The saturation field of a Heisenberg magnet on an infinite comb

Site i has spin sᵢ and spin vector Sᵢ (ħ = 1). H is the sum of h over all shifts of the site numbers by multiples of 2. When −BΣᵢ Sᵢᶻ is added, the fully polarized state is a ground state exactly when B ≥ B*. Enclose B* for
  (a) h = S₁·S₂ + S₁·S₃, with all spins 1/2
  (b) h = 2S₁·S₂ + S₁·S₃, with spin 3/2 on site 1; 2 on site 2
  (c) h = S₁·S₂ + 2S₁·S₃, with all spins 1
  (d) h = S₁·S₂ + S₁·S₃, with all spins 3/2

Bounds are rounded outwards (lower ones down, upper ones up). Percentages come from the rounded numbers as printed.

(a) Put nᵢ = sᵢ − Sᵢᶻ ≥ 0 and let J be the couplings. Counted from the polarized state, the energy is Σ Jnᵢnⱼ + Σ (B − Σⱼ Jsⱼ)nᵢ plus the transverse exchange. With |A|² = A†A, that exchange is the cross part of W/2, where
  W = (1/4)|S₁⁺ + 4S₂⁺|² + |S₁⁺ + S₃⁺|² + translates.
The rest of W is Σ κᵢSᵢ⁻Sᵢ⁺, and Sᵢ⁻Sᵢ⁺ = nᵢ(2sᵢ + 1 − nᵢ) ≤ 2sᵢnᵢ. Both W and Σ Jnᵢnⱼ are nonnegative and can be dropped. So no number of flips lowers the energy once B ≥ Σⱼ Jsⱼ + κᵢsᵢ at every site:
site | Σⱼ Jsⱼ | κᵢ | field
1 | 3/2 | 1/4 + 1 + 1 = 9/4 | 21/8
2 | 1/2 | 4 | 5/2
So B* ≤ 21/8.

One magnon, made by Σ uᵢSᵢ⁻, lowers the energy if B < Σ Jsᵢsⱼ(uᵢ − uⱼ)²/Σ sᵢuᵢ². With u = (4, −1), changing sign from cell to cell,
  B* ≥ [(1/4)·5² + (1/4)·8²]/[(1/2)·4² + (1/2)·1²] = 89/34 ≥ 2.6176.

Hence 2.6176 ≤ B* ≤ 2.625, a gap of 0.28% of the lower bound.

(b) Now
  W = (8/9)|S₁⁺ + 2S₂⁺|² + (2/27)|S₁⁺ + 3S₂⁺|² + |S₁⁺ + S₃⁺|² + translates.
It is enough that B reach these fields:
site | Σⱼ Jsⱼ | κᵢ | field
1 | 7 | 8/9 + 2/27 + 1 + 1 = 80/27 | 103/9
2 | 3 | 32/9 + 2/3 = 38/9 | 103/9
So B* ≤ 103/9.

With u = (3, −1), changing sign from cell to cell,
  B* ≥ [6·4² + (9/4)·6²]/[(3/2)·3² + 2·1²] = 354/31 ≥ 11.4193.

Hence 11.4193 ≤ B* ≤ 11.4445, a gap of 0.22% of the lower bound.

(c) Now
  W = (1/4)|S₁⁺ + 4S₂⁺|² + 2|S₁⁺ + S₃⁺|² + translates.
It is enough that B reach these fields:
site | Σⱼ Jsⱼ | κᵢ | field
1 | 5 | 1/4 + 2 + 2 = 17/4 | 37/4
2 | 1 | 4 | 5
So B* ≤ 37/4.

With u = (7, −1), changing sign from cell to cell,
  B* ≥ [8² + 2·14²]/[7² + 1²] = 9.12.

Hence 9.12 ≤ B* ≤ 9.25, a gap of 1.4% of the lower bound.

(d) Now
  W = (1/4)|S₁⁺ + 4S₂⁺|² + |S₁⁺ + S₃⁺|² + translates.
It is enough that B reach these fields:
site | Σⱼ Jsⱼ | κᵢ | field
1 | 9/2 | 1/4 + 1 + 1 = 9/4 | 63/8
2 | 3/2 | 4 | 15/2
So B* ≤ 63/8.

With u = (4, −1), changing sign from cell to cell,
  B* ≥ [(9/4)·5² + (9/4)·8²]/[(3/2)·4² + (3/2)·1²] = 267/34 ≥ 7.8529.

Hence 7.8529 ≤ B* ≤ 7.875, a gap of 0.28% of the lower bound.